The Lipkin–Meshkov–Glick model with 8 fermions: bounds from sums of squares

Eight fermions occupy two 8-fold levels a distance 30 apart, in the multiplet of largest quasi-spin. They have the pair-scattering term −(S₊² + S₋²)/2, an exchange term −0.5 (S_x² + S_y²) and a one-body mixing −0.4 S_x. On the 9 states of S = 4, with [S_x, S_y] = iS_z,
H = −1.5 S_x² + 0.5 S_y² − 0.4 S_x + 30 S_z.
Bound the lowest eigenvalue E.

Bounds are rounded outwards (lower ones down, upper ones up). Gaps and percentages come from the printed numbers, unless stated otherwise.

A coherent state along the unit vector n has ⟨S_x²⟩ = 14 n_x² + 2, so ⟨H⟩ = −21 n_x² + 7 n_y² − 1.6 n_x + 120 n_z − 2. At n = (0.02, 0, −√0.9996), E ≤ −122.016. At the unrounded minimum the curvatures of ⟨H⟩/S are 19.511 and 33.506, so harmonic fluctuations would lower its −122.0164 by (√33.506 − √19.511)²/4, to −122.4865 (uncertified). With m the projection on the unrounded best n, the states m = 3 and 2 lie 26.5 and 54.0 above m = 4, and |⟨4|H|2⟩| ≈ 5.29. Mixing m ≥ 2 gives E ≤ −122.5295 and m ≥ 0 gives E ≤ −122.5371.

Berezin–Lieb. H is an integral over coherent-state projectors, which resolve the identity, of a function found by S_x → 5 n_x and S_x² → 5·5.5 n_x² − 2.5. So E is at least that function's minimum on the sphere. The function is −41.25 n_x² + 13.75 n_y² − 2 n_x + 150 n_z + 2.5. Adding 75.075 (n² − 1) and completing squares, E ≥ 2.5 − 75.075 − 1²/33.825 − 75²/75.075 ≥ −147.530.

Real squares. Adding 3.36 times the Casimir S_x² + S_y² + S_z² = 20 gives H + 67.2 = 1.86 S_x² + 3.86 S_y² + 3.36 S_z² − 0.4 S_x + 30 S_z. Completing each square, E ≥ −67.2 − 0.2²/1.86 − 15²/3.36 ≥ −134.186. Equality would need the sharp values S_x ≈ 0.108, S_y = 0 and S_z ≈ −4.46, against ΔS_x ΔS_y ≥ |⟨S_z⟩|/2 ≈ 2.23.

Complex squares are positive too, and bring in the commutators:
A = 1.92 S_x − 2.74 iS_y − 0.145, A†A = 3.6864 S_x² + 7.5076 S_y² − 0.5568 S_x + 5.2608 S_z + 0.021025,
B = 3.42 S_z − 0.11 iS_y + 13.63, B†B = 0.0121 S_y² + 11.6964 S_z² − 0.3762 S_x + 93.2292 S_z + 185.7769.
With 3.42 times the Casimir,
H + 68.4 = 1.92 S_x² + 3.92 S_y² + 3.42 S_z² − 0.4 S_x + 30 S_z = A†A/1.92 + B†B/3.42 + r S_y² − 0.145²/1.92 − 13.63²/3.42,
where r = 3.92 − 2.74²/1.92 − 0.11²/3.42 ≈ 0.0063 > 0. So E ≥ −68.4 − 0.145²/1.92 − 13.63²/3.42 ≥ −122.732.

Diagonalization gives E ≤ −122.537191, which is about 0.521 below the best coherent state's −122.0164. Gaps are shares of that 0.521. The ground state's unrounded moments give ⟨A†A/1.92⟩ ≈ 0.051, ⟨B†B/3.42⟩ ≈ 0.13 and ⟨r S_y²⟩ ≈ 0.0096. The harmonic estimate is too high by 9.7%. The best sums of squares of polynomials of degree d in the spin give these bounds, beside the (uncertified) moments of their dual solutions. Each row has its own certificate, which isn't printed, so d = 1 can beat the rounded squares above.
d | operators | E ≥ | gap | ⟨S_x²⟩ | ⟨S_y²⟩ | ⟨S_z²⟩ | ⟨S_x⟩ | ⟨S_z⟩ | time
1 | 4 | −122.722175 | 36% | 2.84 | 1.39 | 15.77 | 0.08 | −3.97 | 20 ms
2 | 9 | −122.537192 | 0.00019% | 2.59 | 1.53 | 15.88 | 0.08 | −3.98 | 50 ms
exact | – | −122.537192 | – | 2.59 | 1.53 | 15.88 | 0.08 | −3.98 | –

For other spins, with the linear terms multiplied by S/4, the energy, that scale and each method's gap are below. The row S = 4 uses the figures above, and the others unrounded ones.
S | E ≤ | scale | Berezin–Lieb | real squares | d = 1 | d = 2
2 | −31.217 | 0.213 | 5766% | 2594% | 83% | ≤0.01%
4 | −122.537 | 0.521 | 4797% | 2236% | 36% | 0.00019%
8 | −485.214 | 1.15 | 4396% | 2092% | 17% | ≤0.01%
16 | −1930.681 | 2.40 | 4208% | 2027% | 8.0% | ≤0.01%